Torsional levels of dichloro(difluoromethyl)silane

Let φ be the H–Si–C–H dihedral angle of dichloro(difluoromethyl)silane (SMILES FC(F)[SiH](Cl)Cl). In cm⁻¹, on 2π-periodic functions,

H = −F d²/dφ² + V, F = 0.382, V = 475 + 206 cos φ + 70 cos 2φ + 339 cos 3φ.

V was fitted to MP2/def2-TZVP energies along a relaxed scan (rms error 3 cm⁻¹), and F to the inverse reduced moment of inertia; the rounded numbers define H. Let E₀ < E₁ < … be the levels whose states are even in φ. Bound the ground level E₀ and the spacings above it, and find what they prove about the shape of dichloro(difluoromethyl)silane. All claims are about this model, not about experiment.

Bounds, including derived ones, the tabulated min U and any figure marked "at least", are rounded outwards (lower ones down, upper ones up). Percentages come from the printed numbers.

Between 0° and 180°, V peaks at 0° (1090.0) and 119° (676.6). The well at 66° has V = 189.460 and V″ = 3020.79, so its harmonic quantum is √(2·0.382·3020.79) = 48.040 and its harmonic ground level 213.480. The well at 180° has V = 0.000 and V″ = 2977.00, so its harmonic quantum is √(2·0.382·2977.00) = 47.691 and its harmonic ground level 23.846.

For any S(φ), Barta's inequality with exp S gives E₀ ≥ min U, where U = V − 0.382(S″ + S′²). A cosine series S makes U a polynomial in cos φ, whose minimum is checked by Sturm's theorem.

S = −23 cos φ gives U ≈ 374.0 + 197.2 cos φ + 171.0 cos 2φ + 339.0 cos 3φ, with the minima 15.1 at 68° and 8.8 at 180°.

S = −30.76 cos φ + 7.77 cos 2φ gives a U with the minima 23.6459 at 81° and 23.6150 at 175°.

S = −29.764489 cos φ + 8.9444345 cos 2φ + 0.4090895 cos 3φ gives a U with the minima 23.630687 at 95°, 23.630681 at 171° and 23.630681 at 180°.

cosines in S | best min U found | distance to the upper bound 23.630712, relative to the zero-point energy 23.6 | time
1 | 8.7 | 63% | 60 ms
2 | 23.615 | 0.067% | 90 ms
3 | 23.630681 | 0.00013% | 200 ms

Excited levels need another argument. Keep cos mφ for m ≤ M. Within the omitted waves H ≥ 0.382m², and only the first 3 of them couple back, so a finite matrix bounds every level from below. That floor passes E₃ only from m ≈ √(213.3/0.382) = 23.6. The upper ends are Ritz values, and the results after this table use M = 48. Rows that would repeat the one above are left out.

M | E₀ | E₃ | time
8 | [−75, 43] | [55, 356] | 6 ms
16 | [0, 25] | [88, 267] | 10 ms
24 | [23.618, 23.636] | [182, 214] | 20 ms
32 | [23.630706, 23.630718] | [213.251289, 213.251331] | 30 ms
40 | [23.630711, 23.630712] | [213.251321, 213.251322] | 40 ms

In this table Barta's bound with 3 cosines is passed at M = 32. The lowest harmonic level, 23.846, is too high by at least 0.21.

With E₁ in [116.3906, 116.3907], the spacing E₁ − E₀ is 92.759 to 92.760. The same truncation works in the other sector, where the bounds are subtracted before rounding. Among sin mφ, the lowest level is 46.823 to 46.824 above E₀. E₀ is about 653.0 below the lowest peak, at 119°.

Which levels belong to the well at 66°? A Ritz vector's residual, over the certified distance to the neighbouring levels, bounds the error in any probability (Davis–Kahan), here by 0.0005. The weights from 0° to 119°, with its symmetric images, are:

level | energy | weight
E₀ | [23.630711, 23.630712] | ≤ 0.001
E₁ | [116.3906, 116.3907] | ≤ 0.001
E₂ | [205.4882, 205.4883] | ≤ 0.001
E₃ | [213.251321, 213.251322] | ≥ 0.999

So E₃ is the first of these levels to lie mostly in that range, and it is below the well's rim, 676.6. That conformer of dichloro(difluoromethyl)silane is 189.62 to 189.63 cm⁻¹ above the ground level. Against the well at 180°, the minima alone would say 189.46, and the harmonic levels 189.63.

Gaps and ratios use the printed bounds unless stated. Intermediate decimals and uncertified values are each rounded from full precision, but the harmonic levels and the differences between wells use the printed ones.